The monomer–dimer gas on a two-dimensional net with coordination 5 and 7

The infinite net has sites A, B, C and D in each cell (r₁,r₂). The bonds are A–B, A–B(1,0), A–C, A–C(0,−1), A–D, A–D(0,−1), A–D(1,−1), B–C(−1,0), B–D, B–D(0,−1), C–D, C–D(1,0) and their translates, where a bare letter means cell 0. Dimers cover bonds, no two sharing a site, with activity z = 1/4. Bound the pressure p = lim (ln Z)/N per site.

Bounds are rounded outwards (lower ones down, upper ones up). Gaps and percentages come from the printed numbers.

By Heilmann–Lieb the matching polynomial's roots are real, with squares x ≤ 4(7 − 1) = 24. So p is the mean of g(x) = ½ ln(1 + (1/4)x), whose derivatives alternate in sign. By Godsil, ⟨xᵏ⟩ counts closed walks of length 2k on the tree of self-avoiding paths.

From A or D, the paths of 1, 2, … steps number 7, 34, 158, 722, 3240, and the closed walks of 2, 4, … steps 7, 7² + 4×4 + 3×6 = 83, 7³ + 2×7×34 + 4×4² + 3×6² + 158 = 1149, then 17159 and 268081.
From B or C, the paths of 1, 2, … steps number 5, 28, 134, 614, 2782, and the closed walks of 2, 4, … steps 5, 5² + 4×6 + 4 = 53, 5³ + 2×5×28 + 4×6² + 4² + 134 = 699, then 10177 and 156581.
With eight rings of 3 bonds per cell, the mean first departs from that on the tree of all non-reversing paths at k = 3: 936 − 6×8/4 = 924.

For k = 0, 1, …, the moments mₖ = ⟨xᵏ⟩ begin 1, 6, 68, 924, 13668, 212331, 3405323, 55849667. The means of (24 − x)xᵏ begin 18, 76, 708, 8508, 115701, 1690621.

A Gauss, Radau or Lobatto rule replaces the spectrum by a few weighted nodes with the same moments up to order K, fixing none, one or both ends of x's range as nodes. The others are the roots of a polynomial that is orthogonal under the weight which vanishes at those ends. The rule integrates a Hermite interpolant of g, whose remainder has one sign, so rules with a node at 0 give lower bounds and the others upper bounds.
K = 1: Lobatto gives (3/4) g(0) + (1/4) g(24), so p ≥ 0.243.
   Gauss gives g(6), so p ≤ 0.459.
K = 2: Radau gives (8/17) g(0) + (9/17) g(34/3), so p ≥ 0.355.
   Radau gives (81/89) g(38/9) + (8/89) g(24) ≈ 0.3279 + 0.0875, so p ≤ 0.416.
K = 3: Lobatto gives (871/2124) g(0) + 0.5556 g(177/19) + (115/3348) g(24) ≈ 0 + 0.334 + 0.033, so p ≥ 0.367.
   Gauss, from the roots of 8x² − 129x + 230, gives 0.6713 g(2.041) + 0.32873 g(14.084) ≈ 0.1384 + 0.2480, so p ≤ 0.387.
K = 4: Radau, from the roots of 115x² − 2397x + 9456, gives 0.30605 g(0) + 0.46691 g(5.285) + 0.22704 g(15.559) ≈ 0 + 0.19659 + 0.18017, so p ≥ 0.3767.
   Radau, from the roots of 871x² − 12417x + 18168, gives 0.61665 g(1.6554) + 0.3703 g(12.60) + 0.01304 g(24) ≈ 0.1068 + 0.2635 + 0.0127, so p ≤ 0.3830.
K = 5: Lobatto, from the roots of 12112x² − 230801x + 794187, gives 0.2796 g(0) + 0.45079 g(4.5070) + 0.26469 g(14.549) + 0.004895 g(24) ≈ 0 + 0.17008 + 0.20303 + 0.00476, so p ≥ 0.3778.
   Gauss, from the roots of 5788x³ − 147996x² + 917007x − 786426, gives 0.49443 g(1.0183) + 0.3382 g(8.121) + 0.1674 g(16.43) ≈ 0.0561 + 0.1875 + 0.1365, so p ≤ 0.3801.

Gaps are relative to the last row's midpoint, p ≈ 0.379, and K = 9 is skipped.
K | p ≥ | p ≤ | gap/p
6 | 0.37888 | 0.37964 | 0.20%
7 | 0.37901 | 0.37929 | 0.074%
8 | 0.379142 | 0.379241 | 0.026%
10 | 0.379175 | 0.379189 | 0.0037%
These rules and 10 exact moments took 0.9 s. The Mayer series begins 3/4 − 17/16 + 77/32 − 3417/512 ≈ −4.580, with growing terms. At K = 8, knowing only x ≤ 48 gives p ≤ 0.379263, and having no ceiling p ≤ 0.379286, which multiply the gap by 1.2 and 1.5.

The covered share of the sites is ρ = ⟨zx/(1 + zx)⟩. Its derivatives in x alternate too, and the rules without the top node are Padé approximants. These are the first few.
ρ ≤ 6z/(1 + 6z) = 0.6000
ρ ≥ 18z/(3 + 34z) ≥ 0.3913
ρ ≤ (48z + 230z²)/(8 + 129z + 230z²) ≤ 0.4829
ρ ≥ (690z + 6562z²)/(115 + 2397z + 9456z²) ≥ 0.4463
ρ ≤ (34728z + 494392z² + 786426z³)/(5788 + 147996z + 917007z² + 786426z³) ≤ 0.4616
K = 10 gives 0.45709 ≤ ρ ≤ 0.45723. The Bethe approximation, which ignores rings, gives p ≈ 0.38017, and that lies 0.26% of p above the upper bound.